Three bosons on a ring with a lattice of three wells

Three bosons (ħ = m = 1) move in the continuum on a ring of circumference 6, with −3 ≤ x ≤ 3, in the potential v(x) = −0.5 cos(πx). They have the softened dipolar repulsion w(r) = 0.5/(r² + 0.5625)^(3/2) along the chord r = (6/π)|sin(πΔx/6)|. E is the lowest level without flux. What does a flux Φ of half a quantum do?

Bounds, including those on w and one-particle levels, are rounded outwards (lower ones down, upper ones up). Gaps come from the printed numbers.

The lowest one-particle levels are:
Φ | orbital | free wavenumber | energy to first order in v | certified at least
0 | 1 | 0 | 0 + 0 | −0.026
0 | 2, 3 | ±(1/3)π | 0.548 + 0 ± 0 | 0.503, 0.503
0 | 4, 5 | ±(2/3)π | 2.193 + 0 ± 0 | 2.224, 2.224
½ | 1, 2 | ±(1/6)π | 0.137 + 0 ± 0 | 0.108, 0.108
Dropping w gives E ≥ −3 × 0.026 = −0.078, and w ≥ w(6/π) ≥ 0.057 for each of three pairs raises that to 0.093.

A preliminary trial state gives E ≤ 0.71. Bazley's inequality w ≥ P[P(w + c)⁻¹P]⁻¹P − c holds for any projection P and shift c > 0. If P keeps the orbital products with energy under the cutoff 0.71 + 3c, all others stay at or above 0.71, and a finite matrix gives the bound. Projected singly, the pairs in the orbitals (1,1,1), even or odd under exchange, would trade means for harmonic means:
pair | number | ⟨w⟩ | 1/⟨1/(w + 0.2)⟩ − 0.2
(1,1) even | 3 | 0.313 | 0.179
First order is about −0.078 + 3 × 0.313 ≈ 0.861. The cutoff 1.31 keeps six states and gives 0.623.

Rayleigh–Ritz gives upper bounds, and gaps are relative to w's effect, 0.778.
c | cutoff | states | lower | upper | gap | time
0.2 | 1.31 | 6 | 0.623 | 0.722 | 13% | 20 ms
0.7 | 2.81 | 16 | 0.664 | 0.719 | 7.1% | 20 ms
2 | 6.71 | 47 | 0.6958 | 0.7017 | 0.76% | 30 ms
5 | 15.71 | 138 | 0.69978 | 0.70031 | 0.068% | 40 ms
10 | 30.71 | 356 | 0.700141 | 0.700162 | 0.0027% | 70 ms
At the fixed cutoff 15.71, c = 0.25 gives 0.69629, c = 2.5 gives 0.69935, c = 5 gives 0.69978 and c = 5.5 gives only the omitted states' 15.71 − 3 × 5.5 = −0.79. Altogether 0.700141 ≤ E ≤ 0.700162.

The same method encloses the other state.
state | bound without w | main orbitals and weight | lower | upper | minus E
lowest level at Φ = ½ | 0.324 | degenerate | 1.047873 | 1.047888 | [0.347711, 0.347747]
The flux raises the ground state by between 0.347711 and 0.347747.

Other repulsions give:
w | ground state at Φ = 0 | at Φ = ½ | shift
0.05/(r² + 0.5625)^(3/2) | [0.01590, 0.01591] | [0.41666, 0.41667] | [0.40075, 0.40077]
0.125/(r² + 0.5625)^(3/2) | [0.14534, 0.14535] | [0.54074, 0.54075] | [0.39539, 0.39541]
0.25/(r² + 0.5625)^(3/2) | [0.34459, 0.34461] | [0.72582, 0.72583] | [0.38121, 0.38124]
0.75/(r² + 0.5625)^(3/2) | [1.01687, 1.01688] | [1.33310, 1.33311] | [0.31622, 0.31624]